Spectral gap of a quantum graph with 13 vertices and 19 wires

The wires are BC, BK, CE, CF, EF of length 1; AB, AE, DG, GH, GI, HK, IL, JM of length 2; AD, CH, DI, FJ, GK, HJ of length 3. The Hamiltonian is −d²/dx², with ψ continuous and outgoing slopes that add up to zero at each vertex, so λ₁ = 0. Bound the gap λ₂. Then enclose the next levels.

Bounds are rounded outwards (lower ones down, upper ones up). Percentages and ratios come from the printed bounds.

Cutting IL or JM disconnects the graph, so rearrangement compares it only with an interval of the same length 39 (Nicaise): λ₂ ≥ π²/1521 ≥ 0.00648.

From above, take ψ linear on each wire, with A = 0, B = −1, C = −2, D = 4, E = −2, F = −3, G = 3, H = −1, I = 6, J = −5, K = 0, L = 7, M = −6.

wire | ℓ | ∫ψ′² | ∫ψ | ∫ψ²
AB | 2 | 1/2 | −1 | 2/3
AD | 3 | 16/3 | 6 | 16
AE | 2 | 2 | −2 | 8/3
BC | 1 | 1 | −3/2 | 7/3
BK | 1 | 1 | −1/2 | 1/3
CE | 1 | 0 | −2 | 4
CF | 1 | 1 | −5/2 | 19/3
CH | 3 | 1/3 | −9/2 | 7
DG | 2 | 1/2 | 7 | 74/3
DI | 3 | 4/3 | 15 | 76
EF | 1 | 1 | −5/2 | 19/3
FJ | 3 | 4/3 | −12 | 49
GH | 2 | 8 | 2 | 14/3
GI | 2 | 9/2 | 9 | 42
GK | 3 | 3 | 9/2 | 9
HJ | 3 | 16/3 | −9 | 31
HK | 2 | 1/2 | −1 | 2/3
IL | 2 | 1/2 | 13 | 254/3
JM | 2 | 1/2 | −11 | 182/3
all | 39 | 113/3 | 7 | 428

With its mean removed, λ₂ ≤ (113/3)/(428 − 7²/39) = 1469/16643 ≤ 0.08827.

On all such functions, ∫ψ′² − 0.087∫ψ² has the diagonal (1.130, 2.384, 3.159, 0.9347, 2.384, 2.188, 1.572, 1.377, 1.130, 0.9347, 1.659, 0.442, 0.442) and the off-diagonals −1.0145 for ℓ = 1, −0.529 for ℓ = 2 and −0.3768 for ℓ = 3. Of its pivots 1.13, 2.14, 2.68, 0.792, 1.56, 0.451, 1.14, 0.731, −0.154, 3.63, 4.84, 0.121, 0.0054, one is negative, so these functions' gap exceeds 0.087. The rest of a general ψ vanishes at the vertices, adds its energy without a cross term, and costs at least π²/9. By Cauchy–Schwarz, 1/λ₂ ≤ 1/0.087 + 9/π², so λ₂ ≥ 0.08060. Dividing the wires into equal elements, the same two arguments give:

length | nodes | lower | upper | width/upper | time
1 | 33 | 0.08377 | 0.08450 | 0.86% | 4 ms
1/2 | 72 | 0.08387 | 0.08406 | 0.23% | 6 ms
1/4 | 150 | 0.083895 | 0.083941 | 0.055% | 20 ms
1/8 | 306 | 0.083901 | 0.083913 | 0.014% | 0.1 s

On a wire of length ℓ, a solution of energy k² is fixed by its end values, which allows an exact count. The number of levels below k² is Σ⌊kℓ/π⌋ plus the number of negative Gaussian pivots of the vertex matrix with diagonal Σ cot kℓ and off-diagonals −1/sin kℓ.

Here every kℓ is below π, so only the pivots count.

k | pivots, A to M | count
0.28966 | 3.90, 7.38, 9.25, 2.72, 5.40, 1.57, 3.94, 2.51, −0.607, 11.3, 16.3, 0.419, 2.2×10⁻⁵ | 1
0.28967 | 3.90, 7.38, 9.25, 2.72, 5.40, 1.57, 3.94, 2.51, −0.608, 11.3, 16.3, 0.419, −0.00022 | 2

The count alone gives 0.0839029 ≤ λ₂ ≤ 0.0839088, and its lower bound is 13 times the first one.

The same count encloses the next levels, here beside Friedlander's lower bound (nπ/78)² and the levels ((n − 1)π/39)² of an interval, which are no bound in general.

n | Friedlander | interval | lower | upper
3 | 0.0146 | 0.0260 | 0.1686 | 0.1687
4 | 0.0259 | 0.0584 | 0.2649 | 0.2650
5 | 0.0405 | 0.104 | 0.3442 | 0.3443
6 | 0.0584 | 0.162 | 0.5411 | 0.5412
7 | 0.0794 | 0.234 | 0.5774 | 0.5775
8 | 0.103 | 0.318 | 0.7849 | 0.7850
9 | 0.131 | 0.415 | 0.8244 | 0.8245
10 | 0.162 | 0.526 | 1.011 | 1.012
11 | 0.196 | 0.649 | 1.242 | 1.243
12 | 0.233 | 0.785 | 1.296 | 1.297